Magnetization steps of spins 1/2 on a sawtooth ring of 10 triangles

All 20 sites have spin s = 1/2. H = Σ J Sᵢ·Sⱼ over 30 bonds:
J = 1 on the path 1–2–…–20, 1–3, 1–19, 1–20, 3–5, 5–7, 7–9, 9–11, 11–13, 13–15, 15–17, 17–19
Bound the lowest energy E(S) of each total spin. With M the total Sᶻ, which M are provably the ground state's in H − hM?

Bounds on E(S) are rounded outwards (lower ones down, upper ones up). Gaps, steps and percentages come from the printed numbers.

The polarized state has E(10) = 30×0.25 = 7.5. A magnon Σ uᵢS⁻ᵢ lowers this by ε if εuᵢ = Σⱼ J sⱼ(uᵢ − uⱼ). Here Σⱼ J sⱼ is 2 on {1,3,5,7,9,11,13,15,17,19} and 1 on {2,4,6,8,10,12,14,16,18,20}, which leads to ε(ε − 1)(ε − 2)(ε − 3)(ε⁴ − (11/2)ε³ + (19/2)ε² − (21/4)ε + 9/16)²(ε⁴ − (13/2)ε³ + 14ε² − (45/4)ε + 45/16)² = 0. The largest ε is 3. Magnons are bosons whose hard cores and SᶻSᶻ repulsion (J > 0) only raise the energy, so E(10 − k) ≥ 7.5 − 3k, and ε is the saturation field. A mode with this ε has u = 1 on {1,5,9,13,17} and −1 on {3,7,11,15,19}, and 0 elsewhere.

For S = 6, split H − 3M into solvable pieces and their symmetry images, whose minima add up to a lower bound. S(A) sums the spins on the sites A. M′ is a piece's own M:
  0.5 S(1,2,3)² − 1.5M′ is least at spin 1/2: 0.5×0.75 − 1.5×(1/2) = −0.375 [10 images]
The pieces' fields total 2×1.5 = 3 on 1, 3, 5, 7, 9, 11, 13, 15, 17, 19; 1.5 on 2, 4, 6, 8, 10, 12, 14, 16, 18, 20. The field missing on single spins costs at most 10×1.5×(1/2) = 7.5. Subtract the squares' s(s+1) terms, 11.25. The sum is −10×0.375 − 7.5 − 11.25 = −22.5, so at M = S, E(S) ≥ −22.5 + 3S.

A moment bound minimizes ⟨H⟩ requiring only ⟨O†O⟩ ≥ 0 for spin polynomials O of a given degree (at degree 3, scalars and vectors on connected sites), and that S² acts as S(S+1) in the moments used. From degree 2 it also uses two facts about a sector's lowest state: ⟨[H, Sᵢ·Sⱼ×Sₖ]⟩ = 0, and ⟨[O, [H, O]]⟩ ≥ 0 for O = Σ c Sᵢ·Sⱼ. At S = 6 the sizes are 15 (<0.1 s), 807 (3 s) and 1500 (7 s) moments. Certified bounds on E(S), with the pieces retuned for each S:
S | multiplets | magnons ≥ | pieces ≥ | degree 1 ≥ | degree 2 ≥ | degree 3 ≥ | trial ≤
9 | 19 | 4.500 | 4.500 | −5.932 | 4.487 | 4.499 | 4.500
8 | 170 | 1.500 | 1.500 | −7.797 | 1.492 | 1.582 | 1.596
7 | 950 | −1.500 | −1.500 | −9.262 | −1.300 | −1.115 | −1.080
6 | 3705 | −4.500 | −4.500 | −10.325 | −3.599 | −3.436 | −3.365
5 | 10,659 | −7.500 | −7.500 | −10.987 | −5.323 | −5.192 | −5.103
4 | 23,256 | −10.500 | −7.500 | −11.246 | −6.409 | −6.112 | −5.965
3 | 38,760 | −13.500 | −7.500 | −11.251 | −7.040 | −6.709 | −6.540
2 | 48,450 | −16.500 | −7.500 | −11.251 | −7.361 | −7.113 | −6.950
1 | 41,990 | −19.500 | −7.500 | −11.251 | −7.473 | −7.375 | −7.262
0 | 16,796 | −22.500 | −7.500 | −11.251 | −7.501 | −7.501 | −7.499

Relative to the spectrum's width, about 7.5 + 7.499 = 14.999, the worst gaps to the trial energies are 100% for magnons (at S = 0), 16% for pieces (at S = 5), 70% for degree 1 (at S = 9), 3.3% for degree 2 (at S = 3) and 1.1% for degree 3 (at S = 3).

M = S is lowest wherever its trial energy − hS is below the lower bound − hS′ of every other spin S′. That proves these steps below saturation:
  M = 0 between h = 0 and −7.375 + 7.499 = 0.124
  M = 4 between h = −5.965 + 6.709 = 0.744 and −5.192 + 5.965 = 0.773
  M = 5 between h = −5.103 + 6.112 = 1.009 and −3.436 + 5.103 = 1.667
  M = 6 between h = −3.365 + 5.192 = 1.827 and −1.115 + 3.365 = 2.25
  M = 7 between h = −1.08 + 3.436 = 2.356 and 1.582 + 1.08 = 2.662
  M = 8 between h = 1.596 + 1.115 = 2.711 and 4.5 − 1.596 = 2.904
  M = 9 between h = 4.5 − 1.582 = 2.918 and 7.5 − 4.5 = 3
The widest of these, at 1/2 of the full M, spans 22% of the saturation field. The table leaves M = 1, 2 and 3 undecided.